Ring puckering of 1,3-disiletane

Let x measure the puckering of the four-membered ring in 1,3-disiletane (SMILES C1[SiH2]C[SiH2]1), as mass-weighted distance from planarity along a relaxed path, in units of 2.1 √u Å. In cm⁻¹, on the whole line,

H = −3.82 d²/dx² + V, V = −340.1x² + 218x⁴ + 5.2x⁶.

V was fitted to MP2/def2-TZVP energies for |x| ≤ 1.5 (rms error under 0.5 cm⁻¹); the rounded numbers define H. Bound the lowest even and odd levels, E₀ and E₁, and their difference δ. All claims are about this model, not about experiment.

Bounds, including derived ones and any figure marked "at most", are rounded outwards (lower ones down, upper ones up). Widths, ratios and the percentage come from the printed numbers.

V has minima of −130.28 at x = ±0.871, with harmonic quantum 103.3. A tangent to V as a function of x² is an oscillator that lies under it:

V ≈ −131.53 + 1.64984x² + (225.94 + 5.2x²)(x² − 0.763)².

Dropping the last term gives E₀ ≥ −129.1, from −131.53 + √(3.82·1.64984). That falls short of the best upper bound below by 98% of the zero-point energy, 48.34. The tangent at x² = 0.79 gives E₁ ≥ −119.2, from −141.18 + 3√(3.82·14.076).

Bazley and Fox keep part of what was dropped: R² ≥ RPR for any projector P. For that take

V = −955.2 + 594.3x² + (238.8 + 5.2x²)(x² − 2)².

Its oscillator has states |n⟩ at −955.2 + 47.6469(2n + 1), and R = x² − 2 has ⟨n|R|n⟩ = 0.04009(2n + 1) − 2 and ⟨n + 2|R|n⟩ = 0.04009√((n + 1)(n + 2)). The rest of V is 238.8R² + 5.2(xR)². With P on the first N states of a given parity (in the last square, on x times those), only finitely many levels move. For N = 1, R|0⟩ = −1.96|0⟩ + 0.05669|2⟩ and xR|1⟩ = −0.3764|0⟩ − 0.4982|2⟩ + 0.03932|4⟩, so the even block is

[10.48, −25.56, −0.08; −25.56, −714.91, −0.10; −0.08, −0.10, −526.37],

with lowest eigenvalue at least −715.9; the first unmoved even level is −335.8. The smaller of the two bounds E₀, and is still below the tangent bound. Upper ends in the table are Ritz values in the same N + 2 states.

N | E₀ | E₁ | δ | width/final δ | time
1 | [−716, −46] | [−622, −55] | [−576, 661] | 1800 | 9 ms
2 | [−526, −68] | [−432, −74] | [−364, 452] | 1200 | 9 ms
4 | [−159, −81] | [−91.0, −81.2] | [−10, 78] | 120 | 10 ms
6 | [−82.18, −81.93] | [−81.36, −81.23] | [0.57, 0.95] | 0.54 | 10 ms
8 | [−81.94039, −81.93993] | [−81.23629, −81.23563] | [0.7036, 0.7048] | 0.0017 | 10 ms
10 | [−81.9399851, −81.9399755] | [−81.2356536, −81.2356487] | [0.704321, 0.704337] | 2.3×10⁻⁵ | 20 ms

The two brackets separate at N = 6. At N = 4 the lower bound on E₀ is off by at most 78 and the upper one by at most 0.94. The last row also gives E₂ in [−8.409116, −8.409022] and E₃ in [9.317718, 9.317745]. Since E₀ < V(0) = 0, the ground state of 1,3-disiletane dips at planarity; the higher eigenvalues of the last row's matrices show that exactly 3 levels lie below the barrier. The splitting is 21.115 to 21.116 GHz. E₃ − E₂ is 25 times δ. The semiclassical estimate 103.3·exp(−3.681)/√(eπ) = 0.891, with the barrier integral at the harmonic level, is 1.27 times δ.

With the same V and other masses, and R chosen afresh for each:

change | kinetic coefficient | N | E₀ | δ | lower end/0.704321
D for H throughout | 2.44 | 12 | [−90.8828, −90.8827] | [0.11950, 0.11951] | 0.170
T for H throughout | 1.79 | 14 | [−96.2496, −96.2495] | [0.027239, 0.027240] | 0.0387

Gaps and ratios use the printed bounds unless stated. Intermediate decimals and uncertified values are each rounded from full precision. The final bounds are the row N = 10, and the worked block is the row N = 1.